A rational local energy for a Morse-like well

(a) A particle on the line has H = −d²/dx² + V with V = (1/4)e^(−4x) − (1/2)e^(−2x) − 4e^(−x) (ħ²/2m = 1). E₀ is its lowest energy. Bound E₀ by Barta's inequality, with a polynomial factor in the positive function, and by a trial state.
(b) As in (a), with V = 2e^(−4x) − (1/2)e^(−2x) − 4e^(−x).
(c) As in (a), with V = 4e^(−4x) − (1/2)e^(−2x) − 4e^(−x).

Bounds are rounded outwards (lower ones down, upper ones up). Gaps and percentages come from the rounded numbers as printed.

(a) Put y = e^(−x) > 0, so that y′ = −y and V = y⁴/4 − y²/2 − 4y.

If ψ > 0 and U = Hψ/ψ, the energy of any gψ is ∫ψ²(g′² + Ug²), so E₀ ≥ inf U.

Take ψ = φ = y² e^(−3y/2). Then
  ψ′/φ = 3y/2 − 2
  ψ″/φ = 9y²/4 − 15y/2 + 4
  U = y⁴/4 − 11y²/4 + 7y/2 − 4
  U + 49/12 = y⁴/4 − 11y²/4 + 7y/2 + 1/12 = y(y − 23/12)²(y/4 + 23/24) + (1/192)(y − 4)² + 73y/3456 ≥ 0
so E₀ ≥ −49/12 > −4.084.

Take ψ = (1 + 2y)φ with φ = y^(9/5) e^(−9y/5). Then
  ψ′/φ = 18y²/5 − 19y/5 − 9/5
  ψ″/φ = 162y³/25 − 513y²/25 + 37y/5 + 81/25
  U = (y⁵/2 + y⁴/4 − 187y³/25 + 601y²/50 − 57y/5 − 81/25)/(1 + 2y)
  (2y + 1)(U + 9347/2500) = y⁵/2 + y⁴/4 − 187y³/25 + 601y²/50 − 4903y/1250 + 1247/2500 = (y − 1/5)²[(y − 2)²(y/2 + 573/260) + (16/65)(y − 41/40)²] + 849/6250 ≥ 0
so E₀ ≥ −9347/2500 > −3.739.

Take ψ = (1 + 5y/16 + 11y²/8)φ with φ = y^(7/4) e^(−9y/4). Then
  ψ′/φ = 99y³/32 − 285y²/64 + 89y/64 − 7/4
  ψ″/φ = 891y⁴/128 − 6327y³/256 + 1269y²/64 − 1987y/256 + 49/16
  U = (11y⁶/32 + 5y⁵/64 − 947y⁴/128 + 4879y³/256 − 1381y²/64 + 963y/256 − 49/16)/(1 + 5y/16 + 11y²/8)
  (22y² + 5y + 16)(U + 53/16) = 11y⁶/2 + 5y⁵/4 − 947y⁴/8 + 4879y³/16 − 2179y²/8 + 307y/4 + 4 = (y − 5/6)²[(y − 2)²(11y²/2 + 20797y/648 + 437/324) + 209y³/648 + 7y²/36] + 73y/216 + 739/2916 ≥ 0
so E₀ ≥ −53/16 > −3.313.

Upper bound. The mean energy of any trial state is at least E₀. Take ψ = φ = y^(5/2) e^(−2y), so that ψ′/φ = 2y − 5/2. Averaging over the normalized φ², ⟨yⁿ⁺¹⟩/⟨yⁿ⟩ = (n + 5)/4, so ⟨y⟩ = 5/4, ⟨y²⟩ = 15/8 and ⟨y⁴⟩ = 105/16. Then
  kinetic = ⟨4y² − 10y + 25/4⟩ = 15/2 − 25/2 + 25/4 = 5/4
  potential = ⟨y⁴/4 − y²/2 − 4y⟩ = 105/64 − 15/16 − 5 = −275/64
and E₀ ≤ 5/4 − 275/64 = −195/64 < −3.046.

So −3.313 ≤ E₀ ≤ −3.046, a gap of 8.6% of the binding energy. Numerically (uncertified) E₀ ≈ −3.0933. On the same scale the lower bounds −4.084, −3.739 and −3.313 miss it by 32%, 21% and 7.1%, and the upper by 1.5%.

(b) Put y = e^(−x) > 0, so that y′ = −y and V = 2y⁴ − y²/2 − 4y.

Take ψ = φ = y^(7/6) e^(−2y). Then
  ψ′/φ = 2y − 7/6
  ψ″/φ = 4y² − 20y/3 + 49/36
  U = 2y⁴ − 9y²/2 + 8y/3 − 49/36
  U + 49/36 = 2y⁴ − 9y²/2 + 8y/3 = 2y²(y − 1)² + 4y(y − 13/16)² + 5y/192 ≥ 0
so E₀ ≥ −49/36 > −1.362.

Take ψ = (1 + 19y/6)φ with φ = y^(5/6) e^(−5y/2). Then
  ψ′/φ = 95y²/12 − 119y/36 − 5/6
  ψ″/φ = 475y³/24 − 1105y²/36 + 859y/216 + 25/36
  U = (19y⁵/3 + 2y⁴ − 171y³/8 + 631y²/36 − 1723y/216 − 25/36)/(1 + 19y/6)
  (19y + 6)(U + 17/15) = 38y⁵ + 12y⁴ − 513y³/4 + 631y²/6 − 4739y/180 + 79/30 = (y − 5/6)²[38y(y − 1/4)² + (283/3)(y − 1/5)² + 251y/40 + 7/375] + 7933y²/13500 + 2041y/10800 ≥ 0
so E₀ ≥ −17/15 > −1.134.

Upper bound. Take ψ = φ = y^(3/2) e^(−3y), so that ψ′/φ = 3y − 3/2. Averaging over the normalized φ², ⟨yⁿ⁺¹⟩/⟨yⁿ⟩ = (n + 3)/6, so ⟨y⟩ = 1/2, ⟨y²⟩ = 1/3 and ⟨y⁴⟩ = 5/18. Then
  kinetic = ⟨9y² − 9y + 9/4⟩ = 3 − 9/2 + 9/4 = 3/4
  potential = ⟨2y⁴ − y²/2 − 4y⟩ = 5/9 − 1/6 − 2 = −29/18
and E₀ ≤ 3/4 − 29/18 = −31/36 < −0.861.

A more flexible state does better. Take ψ = (1 + 2y)φ with φ = y e^(−3y), so that ψ′/φ = 6y² − y − 1. Averaging over the normalized φ², ⟨yⁿ⁺¹⟩/⟨yⁿ⟩ = (n + 2)/6, so ⟨y⟩ = 1/3, ⟨y²⟩ = 1/6, ⟨y³⟩ = 1/9, ⟨y⁴⟩ = 5/54, ⟨y⁵⟩ = 5/54 and ⟨y⁶⟩ = 35/324. Then
  norm = ⟨4y² + 4y + 1⟩ = 2/3 + 4/3 + 1 = 3
  kinetic = ⟨36y⁴ − 12y³ − 11y² + 2y + 1⟩ = 10/3 − 4/3 − 11/6 + 2/3 + 1 = 11/6
  potential = ⟨8y⁶ + 8y⁵ − 18y³ − 33y²/2 − 4y⟩ = 70/81 + 20/27 − 2 − 11/4 − 4/3 = −1451/324
and E₀ ≤ (11/6 − 1451/324)/3 = −857/972 < −0.881.

So −1.134 ≤ E₀ ≤ −0.881, a gap of 28% of the binding energy. Numerically (uncertified) E₀ ≈ −0.8978. On the same scale the lower bounds −1.362 and −1.134 miss it by 52% and 26%, and the upper bounds −0.861 and −0.881 by 4.1% and 1.9%.

(c) Put y = e^(−x) > 0, so that y′ = −y and V = 4y⁴ − y²/2 − 4y.

Take ψ = φ = y^(9/10) e^(−21y/10). Then
  ψ′/φ = 21y/10 − 9/10
  ψ″/φ = 441y²/100 − 147y/25 + 81/100
  U = 4y⁴ − 491y²/100 + 47y/25 − 81/100
  U + 1 = 4y⁴ − 491y²/100 + 47y/25 + 19/100 = (y − 2/3)²(4y² + 16y/3 + 127/300) + 2y/27 + 1/540 ≥ 0
so E₀ ≥ −1.

Take ψ = (1 + 5y/2)φ with φ = y^(3/4) e^(−3y). Then
  ψ′/φ = 15y²/2 − 11y/8 − 3/4
  ψ″/φ = 45y³/2 − 99y²/4 + 5y/32 + 9/16
  U = (10y⁵ + 4y⁴ − 95y³/4 + 57y²/4 − 133y/32 − 9/16)/(1 + 5y/2)
  (5y + 2)(U + 3/4) = 20y⁵ + 8y⁴ − 95y³/2 + 57y²/2 − 73y/16 + 3/8 = (y − 7/10)²[(y − 1/6)²(20y + 80/3) + 16y² + 4975y/4116 + 65/2646] + 1541y³/6860 + 589y²/4900 ≥ 0
so E₀ ≥ −3/4 = −0.75.

Upper bound. Take ψ = φ = y e^(−3y), so that ψ′/φ = 3y − 1. Averaging over the normalized φ², ⟨yⁿ⁺¹⟩/⟨yⁿ⟩ = (n + 2)/6, so ⟨y⟩ = 1/3, ⟨y²⟩ = 1/6 and ⟨y⁴⟩ = 5/54. Then
  kinetic = ⟨9y² − 6y + 1⟩ = 3/2 − 2 + 1 = 1/2
  potential = ⟨4y⁴ − y²/2 − 4y⟩ = 10/27 − 1/12 − 4/3 = −113/108
and E₀ ≤ 1/2 − 113/108 = −59/108 < −0.546.

A more flexible state does better. Take ψ = (1 + 5y)φ with φ = y^(3/4) e^(−15y/4), so that ψ′/φ = 75y²/4 − 5y − 3/4. Averaging over the normalized φ², ⟨yⁿ⁺¹⟩/⟨yⁿ⟩ = (2n + 3)/15, so ⟨y⟩ = 1/5, ⟨y²⟩ = 1/15, ⟨y³⟩ = 7/225, ⟨y⁴⟩ = 7/375, ⟨y⁵⟩ = 77/5625 and ⟨y⁶⟩ = 1001/84375. Then
  norm = ⟨25y² + 10y + 1⟩ = 5/3 + 2 + 1 = 14/3
  kinetic = ⟨5625y⁴/16 − 375y³/2 − 25y²/8 + 15y/2 + 9/16⟩ = 105/16 − 35/6 − 5/24 + 3/2 + 9/16 = 31/12
  potential = ⟨100y⁶ + 40y⁵ − 17y⁴/2 − 105y³ − 81y²/2 − 4y⟩ = 4004/3375 + 616/1125 − 119/750 − 49/15 − 27/10 − 4/5 = −17521/3375
and E₀ ≤ (31/12 − 17521/3375)/(14/3) < −0.558.

So −0.750 ≤ E₀ ≤ −0.558, a gap of 34% of the binding energy. Numerically (uncertified) E₀ ≈ −0.5706. On the same scale the lower bounds −1.000 and −0.750 miss it by 75% and 31%, and the upper bounds −0.546 and −0.558 by 4.3% and 2.2%.